Lattice gas on the hcp lattice, with a hard core, V₄, V₄′ and V₅

The infinite hcp lattice consists of the integer points (x, y, z) with x − y ≡ 0 mod 3 for even z and x − y ≡ 1 mod 3 for odd z, with metric R² = x² + xy + y² + 2z². Each site has an occupation n = 0 or 1, and H = Σ V nᵢnⱼ, counting each pair once, with couplings labelled by symmetry class. No two particles may form a pair of class 1, 1′, 2 or 3.

class | R² | example | pairs per site
1 | 3 | (0,0,0) to (1,1,0), Δz = 0 | 3
1′ | 3 | (0,0,0) to (1,0,1), Δz = ±1 | 3
2 | 6 | (0,0,0) to (0,2,1) | 3
3 | 8 | (0,0,0) to (0,0,2) | 1
4 | 9 | (0,0,0) to (2,1,1), Δz = ±1 | 6
4′ | 9 | (0,0,0) to (3,0,0), Δz = 0 | 3
5 | 11 | (0,0,0) to (1,1,2) | 6

Bound the least energy per site E₀ at each density θ from 0 to close packing, for (V₄, V₄′, V₅) = (2, 2, −1), (6, −1, 3), (−10, −5, −2), (12, 3, 5), (20, 4, 17), (12, 2, 5) and (−4, 2, 1).

With spatial averages θ = ⟨n⟩ and P = ⟨nᵢnⱼ⟩, the energy per site is E = 6V₄P₄ + 3V₄′P₄′ + 6V₅P₅. An inequality that holds in every state of a small cluster can be averaged over all the cluster's symmetry images. That makes it a linear constraint on these moments in any configuration, periodic or not. Below, a, b, c, … are the values on a cluster's sites, in order, and brackets give the classes of their pairs. Coexisting domains of two structures attain the chord between their points (θ, E). Kanamori's method proves a chord to be E₀ by writing E minus the chord as a sum of nonnegative terms.

For (2, 2, −1), E = 12P₄ + 6P₄′ − 6P₅. A search of periodic cells suggests these structures, with moments (θ, P₄, P₄′, P₅):
I: the empty lattice; (0, 0, 0, 0); E = 0
II: particles only at (0,0,0), with periods (1,1,2), (1,1,−2), (−2,4,0) (8-site cell, space group Fmm2); (1/8, 0, 0, 1/24); E = −1/4
III: particles only where 2x − z ≡ 1 mod 6 (6-site cell, space group R32); (1/6, 0, 1/6, 1/12); E = 1/2

On the 6-site cluster a (2,−1,0), b (0,0,0), c (1,1,0), d (−1,2,0), e (0,0,2), f (1,1,2) [ab, ac, bc, bd, be, cd, cf, ef excluded; ad in class 4′; ae, af, bf, ce, de, df in 5], the integer N = a+b+c+d−e−f has ⟨N⟩ = 2θ and ⟨N²⟩ = 6θ + 2P₄′ − 12P₅, so N(N−1) ≥ 0 gives L₁ = 2θ + P₄′ − 6P₅ ≥ 0.
Chord I–II is exact, as E + 2θ = L₁ + 12P₄ + 5P₄′ ≥ 0.
On the 8-site cluster a (0,0,0), b (1,1,0), c (−1,2,0), d (0,3,0), e (1,0,1), f (−1,1,1), g (2,1,1), k (0,2,1) [ab, ac, ae, af, ak, bc, bd, be, bf, bg, bk, cd, ce, cf, ck, dg, dk, ef, eg, ek, fk, gk excluded; ag, cg, de, df in 4; ad, fg in 4′], N = a+b+c+d+e+f+g+k has ⟨N⟩ = 8θ and ⟨N²⟩ = 8θ + 8P₄ + 4P₄′, so (N−1)(N−2) ≥ 0 gives L₂ = 1 − 8θ + 4P₄ + 2P₄′ ≥ 0.
Chord II–III is exact, as E − (18θ − 5/2) = L₁ + (5/2)L₂ + 2P₄ ≥ 0.
On the tetrahedron a (0,0,0), b (0,3,0), c (1,0,1), d (−1,1,1) [ac, ad, cd excluded; bc, bd in 4; ab in 4′], N = a−b+c+d has ⟨N⟩ = 2θ and ⟨N²⟩ = 4θ − 4P₄ − 2P₄′, so N(N−1) ≥ 0 gives L₃ = θ − 2P₄ − P₄′ ≥ 0.
Also 1/6 − θ = (1/6)L₂ + (1/3)L₃, so III is close-packed.

So at chemical potential μ the ground state has θ = 1/8 for −2 < μ < 18. A linear program at fixed θ also bounds E₀, starting from the range that the one-site moment leaves each term alone (Fréchet's inequalities). The table gives its bound at the θ of II and III as larger clusters are admitted, and the worst gap there, relative to |E| = 1/2 of III.

θ | 1/8 | 1/6 | gap
each term alone (Fréchet) | −3/4 | −1 | 300%
plus L on ≤ 4 sites | −3/4 | −1 | 300%
plus L on ≤ 6 sites | −1/4 | −1/3 | 167%
plus L on ≤ 8 sites | −1/4 | 1/2 | 0

For (6, −1, 3), E = 36P₄ − 3P₄′ + 18P₅. The candidates are:
I: θ = 0, E = 0
IV: particles only at (0,0,0), (1,0,3), with periods (3,0,0), (0,3,0), (0,0,6) (18-site cell, space group Cmcm); (1/9, 0, 1/9, 0); E = −1/3
III: θ = 1/6, E = 1

Chord I–IV is exact, as E + 3θ = 3L₃ + 42P₄ + 18P₅ ≥ 0.
On a (0,0,0), b (1,1,0), c (−1,2,0), d (1,0,1), e (−1,1,1), f (0,2,1), g (0,0,2), k (1,1,2), l (−1,2,2) [ab, ac, ad, ae, af, ag, bc, bd, be, bf, bk, cd, ce, cf, cl, de, df, dg, dk, dl, ef, eg, ek, el, fg, fk, fl, gk, gl, kl excluded; ak, al, bg, bl, cg, ck in 5], N = a+b+c+d+e+f+g+k+l has ⟨N⟩ = 9θ and ⟨N²⟩ = 9θ + 12P₅, so (N−1)(N−2) ≥ 0 gives L₄ = 1 − 9θ + 6P₅ ≥ 0.
Chord IV–III is exact, as E − (24θ − 3) = 3L₃ + 3L₄ + 42P₄ ≥ 0.
So θ = 1/9 for −3 < μ < 24. At θ = 1/6 the linear program's bound, with Fréchet's inequalities always kept, drops from 1 to −1/2 without L₄. No other single L matters there.

For (−10, −5, −2), E = −60P₄ − 15P₄′ − 12P₅. The candidates are:
I: θ = 0, E = 0
V: particles only where 5x + y − 3z ≡ 0, 14 mod 24 (16-site cell, space group C2/c); (1/8, 1/24, 0, 1/48); E = −11/4
III: θ = 1/6, E = −7/2

On a (2,1,−1), b (0,0,0), c (−1,2,0), d (1,0,1), e (0,2,1) [bc, bd, be, cd, ce, de excluded; ab, ac in 4; ad, ae in 5], N = b+c+d+e−a has ⟨N⟩ = 3θ and ⟨N²⟩ = 5θ − 4P₄ − 4P₅, so N(N−1) ≥ 0 gives L₅ = θ − 2P₄ − 2P₅ ≥ 0.
On a (0,0,0), b (1,1,0), c (−1,2,0), d (0,3,0), e (1,0,1), f (−1,1,1), g (2,1,1), k (−2,3,1), l (0,0,2), m (1,1,2), o (−1,2,2), p (0,3,2), add these lines, whose means follow the arrows:
  d + g + k + p → 4θ
  −(ag + ak + bk + cg + de + df + ep + fp + gl + go + kl + km) → −12P₄
  −(ad + ek + fg + lp) → −4P₄′
  am + ao + bl + cl − (bp + cp + dm + do) → 0, in class 5
Over 52 allowed states the least sum is 0, so L₆ = θ − 3P₄ − P₄′ ≥ 0.
Chord I–V is exact, as E + 22θ = 6L₅ + 16L₆ + P₄′ ≥ 0.
Chord V–III is exact, as E − (−18θ − 1/2) = (1/2)L₄ + (15/2)L₅ + 15L₆ ≥ 0.
So θ = 1/8 for −22 < μ < −18.

For (12, 3, 5), E = 72P₄ + 9P₄′ + 30P₅. The candidates are:
I: θ = 0, E = 0
VI: particles only at (0,0,0), (1,3,3), with periods (2,2,0), (−2,4,0), (0,0,6) (24-site cell, space group Cmcm); (1/12, 0, 0, 0); E = 0
II: θ = 1/8, E = 5/4
III: θ = 1/6, E = 4

Chord I–VI is exact, as E = 72P₄ + 9P₄′ + 30P₅ ≥ 0.
On a (1,0,−1), b (−1,1,−1), c (0,2,−1), d (2,−1,0), e (0,0,0), f (−2,1,0), g (1,1,0), k (−1,2,0), l (0,3,0), m (0,−1,1), o (1,0,1), p (−1,1,1), r (2,1,1), s (0,2,1), t (−2,3,1), u (2,−1,2), v (0,0,2), w (−2,1,2), β (1,1,2), γ (−1,2,2), ζ (0,3,2), add:
  −(d + f + l + m + r + t + u + w + ζ) − 3(e + g + k + o + p + s + v + β + γ) → −36θ
  3(mβ + mγ + rv + rγ + tv + tβ) + dp + ds + er + et + fo + fs + gm + gt + km + kr + lo + lp + ow + oζ + pu + pζ + su + sw → 36P₄
  dk + el + fg + ms + ot + pr + uγ + vζ + wβ → 9P₄′
  3(eβ + eγ + gv + gγ + kv + kβ) + am + ar + bm + bt + cr + ct + dv + dβ + eu + ew + fv + fγ + gu + gζ + kw + kζ + lβ + lγ → 36P₅
  dγ + eζ + fβ + gw + ku + lv − 2(at + br + cm) → 0, in a further class 8, with R² = 17
  mζ + rw + tu − (dt + fr + lm) → 0, in a further class 9, with R² = 18
Over 433 allowed states the least sum is −3, so L₇ = 1 − 12θ + 12P₄ + 3P₄′ + 12P₅ ≥ 0.
Chord VI–II is exact, as E − (30θ − 5/2) = (5/2)L₇ + 42P₄ + (3/2)P₄′ ≥ 0.
On a (0,0,0), b (1,1,0), c (−1,2,0), d (0,−1,1), e (1,0,1), f (−1,1,1), g (0,2,1), k (0,0,2), l (1,1,2), m (−1,2,2) [ab, ac, ad, ae, af, ag, ak, bc, be, bf, bg, bl, ce, cf, cg, cm, de, df, dk, ef, eg, ek, el, em, fg, fk, fl, fm, gk, gl, gm, kl, km, lm excluded; bd, cd, dl, dm in 4; dg in 4′; al, am, bk, bm, ck, cl in 5], N = a+b+c+d+e+f+g+k+l+m has ⟨N⟩ = 10θ and ⟨N²⟩ = 10θ + 8P₄ + 2P₄′ + 12P₅, so (N−1)(N−2) ≥ 0 gives L₈ = 1 − 10θ + 4P₄ + P₄′ + 6P₅ ≥ 0.
Chord II–III is exact, as E − (66θ − 7) = 2L₂ + 5L₈ + 44P₄ ≥ 0.
So θ = 1/12 for 0 < μ < 30 and θ = 1/8 for 30 < μ < 66.

For (20, 4, 17), E = 120P₄ + 12P₄′ + 102P₅. The candidates are:
I: θ = 0, E = 0
VI: θ = 1/12, E = 0
IV: θ = 1/9, E = 4/3
III: θ = 1/6, E = 21/2

Chord I–VI is exact, as E = 120P₄ + 12P₄′ + 102P₅ ≥ 0.
Chord VI–IV is exact, as E − (48θ − 4) = 4L₇ + 72P₄ + 54P₅ ≥ 0.
Chord IV–III is exact, as E − (165θ − 17) = 5L₄ + 12L₈ + 72P₄ ≥ 0.
So θ = 1/12 for 0 < μ < 48 and θ = 1/9 for 48 < μ < 165.

For (12, 2, 5), E = 72P₄ + 6P₄′ + 30P₅. The candidates are:
I: θ = 0, E = 0
VI: θ = 1/12, E = 0
IV: θ = 1/9, E = 2/3
II: θ = 1/8, E = 5/4
III: θ = 1/6, E = 7/2

Chord I–VI is exact, as E = 72P₄ + 6P₄′ + 30P₅ ≥ 0.
Chord VI–IV is exact, as E − (24θ − 2) = 2L₇ + 48P₄ + 6P₅ ≥ 0.
Chord IV–II is exact, as E − (42θ − 4) = L₇ + 3L₈ + 48P₄ ≥ 0.
Chord II–III is exact, as E − (54θ − 11/2) = (1/2)L₂ + 5L₈ + 50P₄ ≥ 0.
So θ = 1/12 for 0 < μ < 24, θ = 1/9 for 24 < μ < 42 and θ = 1/8 for 42 < μ < 54.

For (−4, 2, 1), E = −24P₄ + 6P₄′ + 6P₅. The candidates are:
I: θ = 0, E = 0
V: θ = 1/8, E = −7/8
VII: particles only where 2x − z ≡ 0 mod 7 (14-site cell, space group C2/c); (1/7, 1/42, 1/21, 1/21); E = 0
III: θ = 1/6, E = 3/2

On a (0,0,0), b (1,1,0), c (−2,3,1), d (0,0,2), e (1,1,2) [ab, ad, be, de excluded; ac, bc, cd, ce in 4; ae, bd in 5], N = a+b−c+d+e has ⟨N⟩ = 3θ and ⟨N²⟩ = 5θ − 8P₄ + 4P₅, so N(N−1) ≥ 0 gives L₉ = θ − 4P₄ + 2P₅ ≥ 0.
Chord I–V is exact, as E + 7θ = 4L₆ + 3L₉ + 10P₄′ ≥ 0.
On a cluster of 26 sites, optimized weights (not listed), checked on all 1,223 allowed states, give L₁₀ = 5 − 31θ − 24P₄ + 6P₄′ − 6P₅ ≥ 0.
Chord V–VII is exact, as E − (49θ − 7) = 2L₄ + L₁₀ ≥ 0.
Chord VII–III is exact, as E − (63θ − 9) = 3L₄ + 24L₅ + 6L₈ ≥ 0.
So θ = 1/8 for −7 < μ < 49 and θ = 1/7 for 49 < μ < 63.

The searches whose results were kept took 0.7 s, with candidate clusters and inequalities already listed.